Casimir bounds for Fe₁₀ as a 10-site fragment of the face-centred cubic lattice

All 10 sites are Fe³⁺ (s = 5/2). H = Σ J Sᵢ·Sⱼ over 22 bonds (model values, cm⁻¹):
J = 60 on 1–7, 2–8, 3–7, 3–8, 5–7, 5–8, 9–10
J = 20 on 1–3, 1–5, 2–3, 2–5, 4–7, 6–8, 7–9, 7–10, 8–9, 8–10
J = 10 on 1–4, 2–6, 3–5, 3–9, 5–10
Bound E₀, the lowest of its 6.0×10⁷ energies, by splitting H into solvable pieces.

Bounds, including those in the coupled state's steps, are rounded outwards (lower ones down, upper ones up). Gaps, the slack and its shares come from the printed numbers.

If H is a sum of pieces, E₀ is at least the sum of their lowest eigenvalues. S(A) sums the spins on the sites A, so S(A)² = Σ s(s+1) + 2Σ Sᵢ·Sⱼ. Two such spins of sizes a and b, coupled to c (written a ⊗ b → c), have S(A)·S(B) = [c(c+1) − a(a+1) − b(b+1)]/2. Images are under the 4 symmetries generated by (3 5)(9 10) and (1 2)(4 6)(7 8).

Minimizing each bond, E₀ ≥ −10×20×(5/2)×(5/2 + 1) − 5×10×(5/2)×(5/2 + 1) − 7×60×(5/2)×(5/2 + 1) = −5862.5. That would need S₃·S(1,2,5,7,8,9) = −6×8.75 = −52.5, below its minimum −40.

A star is a site with some of its neighbours. A linear program shares the couplings among stars:
  5 S₃·S(1,2,5,7,8) ≥ −5×(5/2)×(25/2 + 1) = −168.75; likewise S₅·S(1,2,3,7,8)
  10 S₇·S(1,3,4,5,9) ≥ −10×(5/2)×(25/2 + 1) = −337.5; likewise S₇·S(1,3,4,5,10), S₈·S(2,3,5,6,9) and S₈·S(2,3,5,6,10)
  10 S₁·S(3,4,5,7) ≥ −10×(5/2)×(10 + 1) = −275; likewise S₂·S(3,5,6,8)
  5 S₃·S(1,2,7,8) ≥ −5×(5/2)×(10 + 1) = −137.5; likewise S₅·S(1,2,7,8)
  10 S₉·S(3,7,8,10) ≥ −10×(5/2)×(10 + 1) = −275; likewise S₁₀·S(5,7,8,9)
  30 S₇·S(1,3,5) ≥ −30×(5/2)×(15/2 + 1) = −637.5; likewise S₈·S(2,3,5)
  40 S₉·S₁₀ ≥ −40×(5/2)×(5/2 + 1) = −350
Pairs in several pieces get their full J: 10 + 2×5 = 20 on 1–3; 30 + 3×10 = 60 on 1–7; 2×5 = 10 on 3–5; 30 + 2×10 + 2×5 = 60 on 3–7; 2×10 = 20 on 4–7, 7–9; 40 + 2×10 = 60 on 9–10 (and pairs equivalent by symmetry). So E₀ ≥ −2×168.75 − 4×337.5 − 2×275 − 2×137.5 − 2×275 − 2×637.5 − 350 = −4687.5. No weights do better: ⟨Sᵢ·Sⱼ⟩ = −6.875 on 1–3, 1–5, 2–3, 2–5, 3–7, 3–8, 5–7, 5–8; −6.25 on 1–4, 2–6, 3–5, 3–9, 4–7, 5–10, 6–8, 7–9, 7–10, 8–9, 8–10; −7.5 on 1–7, 2–8; −8.75 on 9–10 obeys all such inequalities at this energy. But it makes S(1,3,5,7)² = 35 + 2×(−4×6.875 − 7.5 − 6.25) = −47.5, below its minimum 0.

Adding triangles and tetrahedra:
  10 S₇·S(1,3,4,5) ≥ −10×(5/2)×(10 + 1) = −275; likewise S₈·S(2,3,5,6)
  10 S(1,3,7)² ≥ 10×(1/2)×(3/2) = 7.5; likewise S(1,5,7)², S(2,3,8)² and S(2,5,8)²
  5 S(1,4,7)² ≥ 5×(1/2)×(3/2) = 3.75; likewise S(2,6,8)²
  20 S₃·S(7,8) ≥ −20×(5/2)×(5 + 1) = −300; likewise S₅·S(7,8)
  2.5 S(3,5,7)² ≥ 2.5×(1/2)×(3/2) = 1.875; likewise S(3,5,8)²
  2.5 S(3,7,9)² ≥ 2.5×(1/2)×(3/2) = 1.875; likewise S(3,8,9)², S(5,7,10)² and S(5,8,10)²
  7.5 S(7,9,10)² ≥ 7.5×(1/2)×(3/2) = 5.625; likewise S(8,9,10)²
  30 S₉·S₁₀ ≥ −30×(5/2)×(5/2 + 1) = −262.5
Pairs in several pieces get their full J: 2×20 + 2×10 = 60 on 1–7; 2×5 = 10 on 3–5, 3–9; 2×20 + 10 + 2×5 = 60 on 3–7; 2×10 = 20 on 4–7; 15 + 5 = 20 on 7–9; 30 + 2×15 = 60 on 9–10 (and pairs equivalent by symmetry). Subtract the squares' s(s+1) terms, 240×8.75 = 2100. So E₀ ≥ −2×275 + 4×7.5 + 2×3.75 − 2×300 + 2×1.875 + 4×1.875 + 2×5.625 − 262.5 − 2100 = −3452.5. Bicliques such as S(3,5)·S(1,2,7,8) gain nothing.

S(A)², S(B)² and S(A)·S(B) commute, so mixed pieces are solvable too, bonded or not:
  3 S(3,5)·S(7,9,10) − 5 S(3,5)² + 3.6 S(7,9,10)² is least at 5 ⊗ 5/2 → 5/2: 3×(−15) − 5×30 + 3.6×8.75 = −163.5 [2 images]
  17 S₇·S(1,3,4,5) + 2.7 S(1,3,4,5)² is least at 5/2 ⊗ 7 → 9/2: 17×(−20) + 2.7×56 = −188.8 [2 images]
  40 S₇·S(1,3,5) + 7.8 S(1,3,5)² is least at 5/2 ⊗ 11/2 → 3: 40×(−16.25) + 7.8×35.75 = −371.15 [2 images]
  12.8 S(7,8)·S(9,10) + 22.8 S(9,10)² is least at 5 ⊗ 1 → 4: 12.8×(−6) + 22.8×2 = −31.2
  1.5 S(1,4,7)² ≥ 1.5×(1/2)×(3/2) = 1.125; likewise S(2,6,8)²
  −S₃·S(1,4) + 0.4 S(1,4)² is least at 5/2 ⊗ 3 → 11/2: −7.5 + 0.4×12 = −2.7 [4 images]
  −6 S₃·S(5,10) + 2 S(5,10)² is least at 5/2 ⊗ 3 → 11/2: −6×7.5 + 2×12 = −21 [2 images]
  −4.4 S₃·S₄ ≥ −4.4×(5/2)×(5/2) = −27.5; likewise S₃·S₆, S₄·S₅ and S₅·S₆
Pairs in several pieces get their full J: 15.6 + 5.4 − 1 = 20 on 1–3; 5.4 + 3 + 2×0.8 = 10 on 1–4; 40 + 17 + 3 = 60 on 1–7, 3–7; 5.4 − 1 − 4.4 = 0 on 3–4; 2×15.6 + 2×5.4 − 2×6 − 2×10 = 10 on 3–5; 4 + 2×3 = 10 on 3–9; 2×3 − 6 = 0 on 3–10; 17 + 3 = 20 on 4–7; 12.8 + 7.2 = 20 on 7–9; 45.6 + 2×7.2 = 60 on 9–10 (and pairs equivalent by symmetry). Subtract the squares' s(s+1) terms, 135.8×8.75 = 1188.25. So E₀ ≥ −2×163.5 − 2×188.8 − 2×371.15 − 31.2 + 2×1.125 − 4×2.7 − 2×21 − 4×27.5 − 1188.25 = −2826.9.

Any state's mean energy bounds E₀ from above. A collinear state with 7, 8, 9 down frustrates 1–3, 1–4, 1–5, 2–3, 2–5, 2–6, 3–5, 5–10, 7–9, 8–9 and gives −7×375 − 4×125 − 62.5 + 4×62.5 + 6×125 = −2187.5. In a coupled state Sᵢ acts as gᵢS(A) (projection theorem), with g = 1 at first. Joining A to B adds the energy K times the product S(A)·S(B), where K = Σ J gᵢgⱼ over the bonds between them:
  Align S(1,3,5) to 15/2: g = 1/3, inner bonds 2×20×6.25 + 10×6.25 = 312.5.
  S(1,3,5) with S₇, 15/2 ⊗ 5/2 → 5: product (30 − 63.75 − 8.75)/2 = −21.25, K = 3×60×(1/3) = 60, energy −1275; g scales by (63.75 − 21.25)/30 = 17/12 and −5/12.
  S(1,3,5,7) with S₆, 5 ⊗ 5/2 → 15/2: product (63.75 − 30 − 8.75)/2 = 12.5, K = 0, energy 0; g scales by (30 + 12.5)/63.75 = 2/3 and 1/3.
  S(1,3,5,6,7) with S₂, 15/2 ⊗ 5/2 → 9: product (90 − 63.75 − 8.75)/2 = 8.75, K = 2×20×(17/54) + 10×(1/3) = 430/27, energy 7525/54; g scales by (63.75 + 8.75)/90 = 29/36 and 7/36.
  S₉ with S₁₀, 5/2 ⊗ 5/2 → 1: product (2 − 8.75 − 8.75)/2 = −7.75, K = 60, energy −465; g scales by 1/2 and 1/2.
  S(1,2,3,5,6,7) with S₈, 9 ⊗ 5/2 → 13/2: product (48.75 − 90 − 8.75)/2 = −25, K = 60×(7/36) + 2×60×(493/1944) + 20×(29/108) = 3845/81, energy −96125/81; g scales by (90 − 25)/48.75 = 4/3 and −1/3.
  S(1,2,3,5,6,7,8) with S(9,10), 13/2 ⊗ 1 → 15/2: product (63.75 − 48.75 − 2)/2 = 6.5, K = 2×10×(493/1458)×(1/2) + 2×20×(−145/486)×(1/2) + 2×20×(−1/3)×(1/2) = −6745/729, energy < −60.14; g scales by (48.75 + 6.5)/63.75 = 13/15 and 2/15.
  S(1,2,3,5…10) with S₄, 15/2 ⊗ 5/2 → 10: product (110 − 63.75 − 8.75)/2 = 18.75, K = 10×(6409/21870) + 20×(−377/1458) < −2.2409, energy < −42.01.
So E₀ ≤ 312.5 − 1275 + 7525/54 − 465 − 96125/81 − 60.14 − 42.01 < −2577.0, with S = 10.

method | certified E₀ | relative gap to −2678.1
22 bonds | ≥ −5862.5 | 119%
+ 274 stars | ≥ −4687.5 | 75%
+ 18 triangles and tetrahedra | ≥ −3452.5 | 29%
+ 58 bicliques | ≥ −3452.5 | 29%
19 pieces as above | ≥ −2826.9 | 5.6%
best mixed pieces found (0.9 s) | ≥ −2780.6 | 3.8%
SDP, ⟨O†O⟩ ≥ 0 for O linear in the spins (19 moments, <0.1 s) | ≥ −3199.7 | 19%
SDP, O quadratic (344 moments, 0.3 s) | ≥ −2700.2 | 0.83%
collinear | ≤ −2187.5 | 18%
coupled | ≤ −2577.0 | 3.8%
matrix-product state (80 multiplets kept, S = 7, 6 s) | ≤ −2678.1 | 0

Uncertified ⟨Sᵢ·Sⱼ⟩, averaged over images, in the matrix-product state (coupled state in brackets): 0.92 (4.50) on 1–3, −1.74 (4.21) on 1–4, −3.85 (−5.97) on 1–7, 6.15 (6.25) on 3–5, −6.60 (−6.71) on 3–7, 0.58 (1.10) on 3–9, −4.58 (−5.78) on 4–7, −1.23 (−1.03) on 7–9, −7.71 (−7.75) on 9–10. The last split's slack, −2678.1 + 2826.9 = 148.8, divides among its pieces by how far their means in that state (from unrounded correlations) exceed their minima:
piece | mean | minimum | share with images
40 S₇·S(1,3,5) + 7.8 S(1,3,5)² | −352.5 | −371.15 | 25%
−6 S₃·S(5,10) + 2 S(5,10)² | −9.7 | −21 | 15%
3 S(3,5)·S(7,9,10) − 5 S(3,5)² + 3.6 S(7,9,10)² | −153.7 | −163.5 | 13%
17 S₇·S(1,3,4,5) + 2.7 S(1,3,4,5)² | −180.3 | −188.8 | 11%
12.8 S(7,8)·S(9,10) + 22.8 S(9,10)² | −15.6 | −31.2 | 10%
1.5 S(1,4,7)² | 8.9 | 1.125 | 10%
−4.4 S₃·S₄ | −24.1 | −27.5 | 9%
−S₃·S(1,4) + 0.4 S(1,4)² | −0.8 | −2.7 | 5%
Rounding makes the shares total 98%.